Bosons with density-assisted hopping on the plaquette square lattice at filling 1

Each site of the infinite plaquette square lattice (disjoint 2×2 plaquettes, joined by link bonds) holds any number of bosons, n = b†b. A site has 2 plaquette bonds and 2 link bonds.
H = −Σ_plaquette K_ij − ½ Σ_link K_ij + Σ u_i, with K_ij = b_i†b_j + 0.1b_i†(n_i + n_j)b_j + h.c. and u = (3/2)n(n − 1).
Bound e, the lowest energy per site at mean density ⟨n⟩ = 1.

Bounds and percentage ranges are rounded outwards (lower ends down, upper ends up). Gaps and other percentages come from the printed numbers.

Anderson's bound writes H as a sum of overlapping cluster Hamiltonians h, each at least its lowest level. A chemical potential handles the density: replacing u by v = u + 1.5n shifts e by 1.5. Each h conserves N = Σ n, so small N can be diagonalized (levels at or near the minimum are rounded down, to certified floors). For the tail of large N, h is bounded by a sum of one-site floors, since K_ij ≤ κ_i + κ_j with κ = 0.9n + 0.2n².
A plaquette bond has h = −K₁₂ + (1/3)(v₁ + v₂). On |1, 1⟩, |2, 0⟩ (symmetrized) it is [1, −2.2; −2.2, 2]. For N = 0…4 the lowest levels are 0, −0.5, −0.7562, −0.727, −0.406. For whole n the floor is 0.3n² − 0.9n ≥ 0.6n − 1.8 on each end, so h ≥ 0.6N − 3.6, which is at least −0.6 from N = 5 on.
A link bond has 1/2 times the h of a plaquette bond.
So e ≥ −1.5 − 0.7562 − 0.3781 ≥ −2.635.

For the star of bonds around a site, let h be 0.55u + 0.79n at the centre, plus the mean of 0.31u + 0.66n − K over its 2 plaquette neighbours, plus the mean of 0.14u + 0.36n − 0.5K over its 2 link neighbours. For N = 0…8 the lowest levels are 0, −0.287, −0.471, −0.583, −0.637, −0.6388, −0.59, −0.492, −0.344, and none is below −0.147 from there to N = 13. For whole n the floor is 0.525n² − 1.385n ≥ 0.3n − 1.27 on the centre, 0.1325n² − 0.3525n ≥ 0.3n − 0.775 on each of 2 tips and 0.055n² − 0.15n ≥ 0.3n − 0.92 on each of 2 tips, so h ≥ 0.3N − 4.66, which is at least −0.46 from N = 14 on. The stars add up to H with u replaced by u + 1.81n, so e ≥ −1.81 − 0.6388 ≥ −2.449.

Trial states bound e from above. The best Gutzwiller product of one-site states that was found has probabilities P(0), P(1), … ≈ 0.286, 0.472, 0.202, 0.036, 0.004, <0.001, … with |⟨b⟩| = 0.98. From its unrounded amplitudes, on-site energy 1.002 and hopping −3.337 give e ≤ −2.335. Products of clusters of 2 sites, holding 1/2 of the plaquette bonds, give −2.342. Those of 4 sites, holding all the plaquette bonds, give −2.354.

In the table, a cluster's bonds first have equal weights within a class, each with its share of its ends. Then each u, n and bond gets its own weight. The chemical potential is optimized for every entry. Sectors up to the listed N are certified one by one, on symmetric states, which hold the lowest level by Perron–Frobenius. Gaps from the reweighted bounds to −2.354 are relative to T = 3.31, the size of the hopping energy in the cluster product.
clusters | sites | N ≤ | states in the largest sector | e ≥ (equal) | e ≥ (reweighted) | gap | seconds
bonds | 2, 2 | 24 | 13 | −2.635 | −2.635 | 8.5% | 0.2
4-rings | 4, 4, 4 | 10 | 76 | −2.483 | −2.482 | 3.9% | 0.3
stars | 5 | 13 | 756 | −2.451 | −2.449 | 2.9% | 0.6
two 4-rings on one bond | 6, 6 | 15 | 7752 | −2.441 | −2.434 | 2.4% | 5

Once averaged over the lattice's symmetries, a state has the same ⟨n⟩, ⟨u⟩ and ⟨K⟩ throughout each class, and reweighting exploits that. The optimum of the equally weighted two 4-rings on one bond has these uncertified averages:
part | averages | its best share of the class's u or K
α: 2 sites of degree 3 | ⟨n⟩ = 1.00, ⟨u⟩ = 0.858 | 0.59
β: 2 sites of degree 2 | ⟨n⟩ = 1.00, ⟨u⟩ = 0.821 | 0.15
γ: 2 sites of degree 2 | ⟨n⟩ = 1.00, ⟨u⟩ = 0.846 | 0.17
1 plaquette bond α–α | ⟨K⟩ = 2.19 | 0.42
2 link bonds α–β | ⟨K⟩ = 2.15 | 0.81
2 plaquette bonds α–γ | ⟨K⟩ = 2.19 | 0.43
1 plaquette bond β–β | ⟨K⟩ = 2.21 | 0.04
1 plaquette bond γ–γ | ⟨K⟩ = 2.21 | 0.06
δ: 2 sites of degree 3 | ⟨n⟩ = 1.00, ⟨u⟩ = 0.865 | 0.06
ε: 2 sites of degree 2 | ⟨n⟩ = 0.99, ⟨u⟩ = 0.822 | 0.01
ζ: 2 sites of degree 2 | ⟨n⟩ = 1.00, ⟨u⟩ = 0.850 | 0.02
1 link bond δ–δ | ⟨K⟩ = 2.18 | 0.09
2 link bonds δ–ε | ⟨K⟩ = 2.17 | 0.08
2 plaquette bonds δ–ζ | ⟨K⟩ = 2.21 | 0.05
1 link bond ε–ε | ⟨K⟩ = 2.18 | <0.01
1 link bond ζ–ζ | ⟨K⟩ = 2.19 | 0.02
After reweighting, ⟨u⟩ = 0.864 on sites, ⟨K⟩ = 2.20 on plaquette bonds and ⟨K⟩ = 2.20 on link bonds. Leaving the weights of n, of u or of the bonds unoptimized gives −2.438, −2.441 or −2.441. With all weights free, also making equivalent sites agree on every P(n) up to n = 4 adds nothing visible. Thus −2.434 ≤ e ≤ −2.354, and the Gutzwiller bound is too high by 0.57% to 3.0% of T.

With the hopping scaled by s, using reweighted stars:
s | e ≥ | Gutzwiller e ≤ | its largest |⟨b⟩|
1/4 | −0.216 | −0.109 | 0.74
1/2 | −0.864 | −0.744 | 0.92
3/4 | −1.636 | −1.515 | 0.96
5/4 | −3.281 | −3.179 | 0.99
As e is concave in s, the true hopping energy at s = 1 is at least (−3.281 + 2.354)/0.25 = −3.708 and at most (−2.354 + 0.864)/0.5 = −2.98.